Spectral gap of a quantum graph with 13 vertices and 21 wires

The wires are AB, AC, BF, BG, BJ, BL, CE, CM, DE, DG, EH, IK, JK, KL of length 1; AD, AL, EF, FI, GI, HJ, HL of length 3. The Hamiltonian is −d²/dx², with ψ continuous and outgoing slopes that add up to zero at each vertex, so λ₁ = 0. Bound the gap λ₂. How far does it rise when two vertices are merged?

Bounds are rounded outwards (lower ones down, upper ones up). Percentages and ratios come from the printed bounds.

Cutting CM disconnects the graph, so rearrangement compares it only with an interval of the same length 35 (Nicaise): λ₂ ≥ π²/1225 ≥ 0.00805.

From above, take ψ linear on each wire, with A = −5, B = 1, C = −8, D = −4, E = −6, F = 4, G = 1, H = −4, I = 10, J = 3, K = 6, L = 2, M = −9.

wire | ℓ | ∫ψ′² | ∫ψ | ∫ψ²
AB | 1 | 36 | −2 | 7
AC | 1 | 9 | −13/2 | 43
AD | 3 | 1/3 | −27/2 | 61
AL | 3 | 49/3 | −9/2 | 19
BF | 1 | 9 | 5/2 | 7
BG | 1 | 0 | 1 | 1
BJ | 1 | 4 | 2 | 13/3
BL | 1 | 1 | 3/2 | 7/3
CE | 1 | 4 | −7 | 148/3
CM | 1 | 1 | −17/2 | 217/3
DE | 1 | 4 | −5 | 76/3
DG | 1 | 25 | −3/2 | 13/3
EF | 3 | 100/3 | −3 | 28
EH | 1 | 4 | −5 | 76/3
FI | 3 | 12 | 21 | 156
GI | 3 | 27 | 33/2 | 111
HJ | 3 | 49/3 | −3/2 | 13
HL | 3 | 12 | −3 | 12
IK | 1 | 16 | 8 | 196/3
JK | 1 | 9 | 9/2 | 21
KL | 1 | 16 | 4 | 52/3
all | 35 | 766/3 | 0 | 745

Its mean is zero, so λ₂ ≤ (766/3)/745 = 766/2235 ≤ 0.3428.

On all such functions, ∫ψ′² − 0.33∫ψ² has the diagonal (1.787, 4.45, 2.67, 1.783, 2.673, 0.8967, 1.783, 0.8967, 0.8967, 1.783, 2.67, 1.787, 0.89) and the off-diagonals −1.055 for ℓ = 1 and −0.4983 for ℓ = 3. Of its pivots 1.79, 3.83, 1.95, 1.56, 1.12, 0.168, −6.39, 1.08, 0.835, 1.68, 1.16, 1.76, 0.080, one is negative, so these functions' gap exceeds 0.33. The rest of a general ψ vanishes at the vertices, adds its energy without a cross term, and costs at least π²/9. By Cauchy–Schwarz, 1/λ₂ ≤ 1/0.33 + 9/π², so λ₂ ≥ 0.2536. Dividing the wires into equal elements, the same two arguments give:

length | nodes | lower | upper | width/upper | time
1 | 27 | 0.2938 | 0.3029 | 3.0% | 2 ms
1/2 | 62 | 0.2951 | 0.2974 | 0.77% | 4 ms
1/4 | 132 | 0.29540 | 0.29596 | 0.19% | 9 ms
1/8 | 272 | 0.29547 | 0.29562 | 0.051% | 50 ms

On a wire of length ℓ, a solution of energy k² is fixed by its end values, which allows an exact count. The number of levels below k² is Σ⌊kℓ/π⌋ plus the number of negative Gaussian pivots of the vertex matrix with diagonal Σ cot kℓ and off-diagonals −1/sin kℓ.

Here every kℓ is below π, so only the pivots count.

k | pivots, A to M | count
0.54359 | 3.19, 7.10, 3.60, 2.74, 1.91, −0.013, 359, 1.71, 1.31, 2.78, 1.93, 2.78, 0.00026 | 1
0.5436 | 3.19, 7.10, 3.60, 2.74, 1.91, −0.013, 352, 1.71, 1.31, 2.78, 1.93, 2.78, −2.6×10⁻⁵ | 2

The count alone gives 0.295490 ≤ λ₂ ≤ 0.295501, and its lower bound is 37 times the first one.

Merging is one constraint, so the new gap lies between λ₂ and λ₃. The same count gives λ₃ ≤ 0.3702, and is repeated for eight of the 78 pairs, starting where the trial ψ differs most.

merged | trial ψ at its vertices | new λ₂ ≥ | new λ₂ ≤ | change of midpoint
I with M | 10, −9 | 0.36127 | 0.36128 | +22%
J with M | 3, −9 | 0.31787 | 0.31788 | +7.6%
B with C | 1, −8 | 0.33512 | 0.33513 | +13%
B with E | 1, −6 | 0.32751 | 0.32752 | +11%
B with H | 1, −4 | 0.30988 | 0.30989 | +4.9%
K with L | 6, 2 | 0.32222 | 0.32223 | +9.0%
F with L | 4, 2 | 0.30147 | 0.30148 | +2.0%
D with H | −4, −4 | 0.29593 | 0.29594 | +0.15%

Among these, the largest rise is 22%, for I with M.